LiBe⁶⁺ at a bond length of 0.3: from a local energy fitted at a few configurations to a proof

An electron moves around two fixed nuclei on the z axis: A, of charge 4, at z = −0.15, and B, of charge 3, at z = 0.15. Its distances are a from A and b from B. E is the ground-state energy. In atomic units, without the constant Coulomb energy between A and B,
  H = −∇²/2 + V, with V = −4/a − 3/b.
A large variational calculation gives E ≈ −17.6499 (computed), and the continuum starts at 0. The task is to prove a lower bound without a basis set.

The configurations are |a − b| ≤ 0.3 ≤ a + b. Let c = (a² + b² − 0.09)/(2ab), the cosine of the angle between the directions to A and B. The lowest state is unique and has no nodes, so it is a function of a and b. With Δ = ∇²,
  |∇a|² = 1, |∇b|² = 1, ∇a·∇b = c, Δa = 2/a, Δb = 2/b.

The local energy of φ = exp(−S) is
  W = Hφ/φ = V + ΔS/2 − |∇S|²/2.
For any state ψ of this form, integration by parts gives ⟨ψ|H − W|ψ⟩ = ∫|∇ψ − ψ∇φ/φ|²/2 ≥ 0, so E ≥ inf W (Barta's inequality). Here S must be finite inside the region. It may have cusps, but no kink across a surface, which would add a delta function to W. It is easy to choose the coefficients that maximize the lowest W on a sample of configurations, but that proves nothing, since the optimum tends to push W down wherever it is not sampled. So minimize W numerically to find a counterexample, a simple configuration where W is lower, add it to the sample, and optimize again. The coefficients are rounded one at a time, optimizing the rest again. Rounding can lower W a little. The final bound is a round number just below inf W, and its gap to E comes from the printed numbers. Where W can diverge, the constraint is that its leading coefficient is not negative. Limits are for ε → 0⁺.

Take S = αa + βb + γ(a − b)² + δ ln(0.2 + a + b) + η ln(0.6 + a − b), for which
  ∂S/∂a = α + 2γ(a − b) + δ/(0.2 + a + b) + η/(0.6 + a − b),
  ∂S/∂b = β − 2γ(a − b) + δ/(0.2 + a + b) − η/(0.6 + a − b),
  ΔS = 2α/a + 4γ(a − b)/a + 2β/b − 4γ(a − b)/b + 4γ − 4γc + 2δ/(a(0.2 + a + b)) + 2δ/(b(0.2 + a + b)) − 2δ/(0.2 + a + b)² − 2δc/(0.2 + a + b)² + 2η/(a(0.6 + a − b)) − 2η/(b(0.6 + a − b)) − 2η/(0.6 + a − b)² + 2ηc/(0.6 + a − b)².
The last three terms of S were picked by scanning about 40 simple ones, with constants sized from the variational wave function. That scan already optimized S over all configurations, and proved E ≥ −17.699 with
  S = 3.752a + 2.141b − 1.658(a − b)² − 0.14 ln(0.2 + a + b) − 0.14 ln(0.6 + a − b).
Here the coefficients are found again from a sample, and the known optimum's gap to E sets how finely to round, and when to stop.

Begin with a sample of typical configurations, drawn at random from the variational wave function and moved to the nearest points of a coarse grid:
  a = 0.45, b = 0.25 (on the side of B): W ≈ −20.889 + 2.2222α + 4β − 0.26667γ + 4.7188δ − 2.5694η − (0.70711α + 0.54997β + 0.062854γ + 1.3968δ + 0.19642η)² − (0.44444β − 0.17778γ + 0.49383δ − 0.55556η)²
  a = 0.35, b = 0.15 (on the side of B): W ≈ −31.429 + 2.8571α + 6.6667β − 0.57143γ + 10.496δ − 5.506η − (0.70711α + 0.37039β + 0.13469γ + 1.5393δ + 0.4209η)² − (0.60234β − 0.24094γ + 0.86048δ − 0.75292η)²
  a = 0.3, b = 0.4 (on the side of A): W ≈ −20.83 + 3.333α + 2.5β + 0.5γ + 4.424δ + 0.3333η − (0.7071α + 0.4714β − 0.04714γ + 1.309δ + 0.4714η)² − (0.527β + 0.1054γ + 0.5856δ − 1.054η)²
  a = 0.12, b = 0.38 (on the side of A): W ≈ −41.228 + 8.3333α + 2.6316β − 2.4737γ + 12.084δ + 14.645η − (0.70711α + 0.53343β − 0.090311γ + 1.7722δ + 0.51081η)² − (0.46417β + 0.24137γ + 0.6631δ − 1.3652η)²
  a = 0.25, b = 0.45 (on the side of A): W ≈ −22.667 + 4α + 2.2222β − 0.26667γ + 4.7188δ + 3.0556η − (0.70711α + 0.54997β − 0.062854γ + 1.3968δ + 0.39284η)² − (0.44444β + 0.17778γ + 0.49383δ − 1.1111η)²
  a = 0.06, b = 0.32 (on the side of A): W ≈ −76.0417 + 16.6667α + 3.125β − 5.875γ + 29.9123δ + 34.7823η − (0.707107α + 0.294628β − 0.214489γ + 1.72713δ + 1.21317η)² − (0.642802β + 0.334257γ + 1.10828δ − 1.89059η)²
  a = 0.5, b = 0.2 (on the axis, on the side of B): W ≈ −23 + 2α + 5β − 1.8γ + 5.309δ − 3.333η − (0.7071α + 0.7071β + 1.571δ)²
  a = 0.1, b = 0.2 (between A and B, on the side of A): W ≈ −55 + 10α + 5β + 3γ + 30δ + 2η − (0.70711α − 0.70711β − 0.28284γ + 2.8284η)²
The last two were added one at a time, because the fits to smaller samples overshot the computed E by too much.

Round 1. The best coefficients for the sample are about η = −2.2, δ = −0.145, γ = −5.73, β = −1.356 and α = 7.2306, and the lowest W in it is then −17.575. That is above the computed E, so W must be lower somewhere else.
A counterexample is a = ε, b = 0.3 + ε (at A), where
  εW → α − 3γ/5 + 2δ + 10η/3 − 4.
With these coefficients that is −0.95, so W → −∞. Add it to the sample.

Round 2. The best coefficients for the sample are about η = −0.12, δ = −0.135, γ = −1.612, β = 2.17 and α = 3.703, and the lowest W in it is then −17.689.
A counterexample is a = 0.295, b = 0.005 (between A and B, on the side of B), where
  W ≈ −613.5593 + 3.389831α + 200β − 110.0339γ + 406.7797δ − 223.4352η − (0.7071068α − 0.7071068β + 0.8202439γ + 1.589004η)².
With these coefficients that is −17.919. Add it to the sample.

Round 3. The best coefficients for the sample are about η = −0.115, δ = −0.132, γ = −1.603, β = 2.176 and α = 3.686, and the lowest W in it is then −17.690.
A counterexample is a = 0.29, b = 0.01 (between A and B, on the side of B), where
  W ≈ −313.793 + 3.44828α + 100β − 50.069γ + 206.897δ − 112.301η − (0.707107α − 0.707107β + 0.79196γ + 1.60706η)².
With these coefficients that is −17.767. Add it to the sample.

Round 4. The best coefficients for the sample are about η = −0.115, δ = −0.131, γ = −1.603, β = 2.175 and α = 3.6836, and the lowest W in it is then −17.690.
A counterexample is a = 0.1, b = 0.4 (on the axis, on the side of A), where
  W ≈ −47.5 + 10α + 2.5β − 4.5γ + 13.776δ + 25η − (0.70711α + 0.70711β + 2.0203δ)².
With these coefficients that is −17.731. Add it to the sample.

Round 5. The best coefficients for the sample are about η = −0.13, δ = −0.137, γ = −1.634, β = 2.1534 and α = 3.728, and the lowest W in it is then −17.692.
A counterexample is a = 0.28, b = 0.02 (between A and B, on the side of B), where
  W ≈ −164.286 + 3.57143α + 50β − 20.1429γ + 107.143δ − 56.6909η − (0.707107α − 0.707107β + 0.735391γ + 1.64443η)².
With these coefficients that is −17.788. Add it to the sample.

Round 6. The best coefficients for the sample are about η = −0.138, δ = −0.138, γ = −1.652, β = 2.14 and α = 3.745, and the lowest W in it is then −17.693.
A counterexample is a = 0.27, b = 0.03 (between A and B, on the side of B), where
  W ≈ −114.815 + 3.7037α + 33.3333β − 10.2222γ + 74.0741δ − 38.1078η − (0.707107α − 0.707107β + 0.678823γ + 1.68359η)².
With these coefficients that is −17.735. Add it to the sample.

Round 7. The best coefficients for the sample are about η = −0.12, δ = −0.133, γ = −1.617, β = 2.167 and α = 3.7, and the lowest W in it is then −17.694.
A counterexample is a = 0.18, b = 0.32 (on the side of A), where
  W ≈ −31.597 + 5.5556α + 3.125β + 0.54167γ + 9.5663δ + 2.3958η − (0.70711α + 0.27499β − 0.12099γ + 1.403δ + 0.93939η)² − (0.65145β + 0.18241γ + 0.93064δ − 1.4162η)².
With these coefficients that is −17.721. Add it to the sample.

Round 8. The best coefficients for the sample are about η = −0.14, δ = −0.137, γ = −1.658, β = 2.135 and α = 3.747, and the lowest W in it is then −17.695.
A counterexample is a = 0.4, b = 0.18 (on the side of B), where
  W ≈ −26.667 + 2.5α + 5.5556β − 0.76667γ + 7.5152δ − 4.1559η − (0.70711α + 0.50283β + 0.089881γ + 1.5512δ + 0.24912η)² − (0.49715β − 0.21875γ + 0.63737δ − 0.60628η)².
With these coefficients that is −17.702. Add it to the sample.

Round 9. The best coefficients for the sample are about η = −0.13, δ = −0.1385, γ = −1.636, β = 2.1581 and α = 3.7293, and the lowest W in it is then −17.695.
A counterexample is a = 0.09, b = 0.21 (between A and B, on the side of A), where
  W ≈ −58.73 + 11.111α + 4.7619β + 2.4762γ + 31.746δ + 4.547η − (0.70711α − 0.70711β − 0.33941γ + 2.9463η)².
With these coefficients that is −17.703. Add it to the sample.

Round 10. The best coefficients for the sample are about η = −0.13, δ = −0.139, γ = −1.635, β = 2.1594 and α = 3.731, and the lowest W in it is then −17.697.
A counterexample is a = 0.45, b = 0.2 (on the side of B), where
  W ≈ −23.8889 + 2.22222α + 5β − 1.08333γ + 5.94002δ − 3.47943η − (0.707107α + 0.599077β + 0.0540151γ + 1.53669δ + 0.127094η)² − (0.375642β − 0.187821γ + 0.441932δ − 0.441932η)².
With these coefficients that is −17.701. Add it to the sample.

Round 11. The best coefficients for the sample are about η = −0.14, δ = −0.14, γ = −1.6575, β = 2.141 and α = 3.7522, and the lowest W in it is then −17.696.
No configuration is much lower now. With S = 3.7522a + 2.141b − 1.6575(a − b)² − 0.14 ln(0.2 + a + b) − 0.14 ln(0.6 + a − b), the inequality W ≥ −17.7, with its denominators cleared, was verified rigorously for all configurations by Bernstein subdivision. That proves E ≥ −17.7, which leaves a gap of 0.050 to the computed E. This bound is worse than the −17.699 that the scan had already proved. Without rounding, the lowest W in the sample could reach −17.696 (computed). So no coefficients can give more than about that, and the rest of the gap needs more terms.